Three proposed lower bounds for one electron and charges 3/2 and 1 at R = 0.4

In atomic units and in the continuum, h = −∇²/2 − 3/(2r₁) − 1/r₂, with the centres fixed 0.4 apart. E is its lowest level.
Test these claims.
(a) By Teller's theorem the total energy, with the repulsion (3/2)/0.4, is at least that of the separated parts, so E ≥ −9/8 − (3/2)/0.4.
(b) exp(−3r₁/2 − r₂) has the local energy −13/8 − (3/2)·cos θ, with θ the angle at the electron. Where r₁ = r₂ = 0.4, θ = 60°, and the electron is mostly closer, so E ≥ −13/8 − 3/4.
(c) Each centre binds the electron by at most its own 1s energy, so E ≥ −9/8 − 1/2.

Final and intermediate bounds are rounded outwards (lower ones down, upper ones up), with their coefficients and those of P rounded in the safe direction. The gap comes from the printed bounds.

1. A bound that holds. Put ξ = (r₁ + r₂)/0.4, η = (r₂ − r₁)/0.4, x = (1 − η)/2 and ψ = (ξ + c)^σ·e^(βη − pξ)P(x), with σ = 1/(2p) − 1. Then hψ/ψ + 2p²/0.4² = (GP/P − f)/(2r₁r₂), where y = 1/(ξ + c),
f = σ[2pc + σ + 1 − 2(p(c² − 1) + cσ)y + (σ − 1)(c² − 1)y²] and GP = x(1 − x)(4(p² − β²)P + 4βP′ − P″) + (1 − 2x)((2β − 0.2)P − P′).
By Barta's inequality, P > 0 and GP ≥ P·max f prove that h is at least −2p²/R², with R the distance between the centres. P comes from the power series, and a polynomial is nonnegative on [0, 1] if its coefficients' running sums are.
At p = 0.469, σ = 1/0.938 − 1 ≈ 0.066098, and c = 0.95 gives f ≤ 0.1294 − 0.0022y + 0.0061y² ≤ 0.1299 for 0 < y ≤ 1/1.95.
With β = 0.1, P = 1 − 0.13x + 0.136x² has GP − 0.1299P = 0.0001 + 0.000731x + 0.01010988x² + 0.114598504x³ − 0.114218784x⁴, with running sums 0.0001, 0.000831, 0.01094088, 0.125539384, 0.0113206.
So E ≥ −2·0.469²/0.4² ≥ −2.7496.

2. A trial state. Take e^(−0.45ξ)Y with Y = 1 + 0.1η + 0.04η². The volume element is (ξ² − η²)dξ dη. So for charges Z₁ and Z₂ and a decay rate w in ξ, ⟨h⟩ = 2⟨w²(ξ² − 1) + (1 − η²)Y′²/Y² − R(Z₁ + Z₂)ξ − R(Z₁ − Z₂)η⟩/(R²⟨ξ² − η²⟩), with separate averages over ξ and η. The weight e^(−0.9ξ) on ξ > 1 gives ⟨ξ⟩ = 19/9 and ⟨ξ²⟩ = 461/81. Also
Y² = 1 + 0.2η + 0.09η² + 0.008η³ + 0.0016η⁴ and (1 − η²)Y′² = 0.01 + 0.016η − 0.0036η² − 0.016η³ − 0.0064η⁴.
The weight Y² has mean 1.03032 on |η| < 1, and gives ⟨η⟩ = 2560/38637, ⟨η²⟩ ≈ 0.341216 and ⟨(1 − η²)Y′²/Y²⟩ = 94/12879. So
⟨h⟩ ≈ 2(0.45²·4.69136 + 0.00729870 − 2.11111 − 0.2·0.0662577)/(0.4²(5.69136 − 0.341216)), and ⟨h⟩ ≤ −2.7267.

3. The claims.
(a) comes to −4.875. That's true, as E ≥ −2.7496, but the argument fails. Teller's theorem is about the Thomas–Fermi functional, not the Schrödinger equation.
(b) comes to −2.375, and is false: the trial state lies at least 0.3517 below it. Barta's bound needs the least local energy anywhere, however unlikely the place. On the axis beyond either centre θ = 0, which gives −25/8.
(c) comes to −1.625, and is false: the trial state lies at least 1.1017 below it. Each 1s energy uses the whole kinetic energy, and h has it only once.

Result: −2.7496 ≤ E ≤ −2.7267. The gap is 0.84% of the trial state's total binding, 2.7267.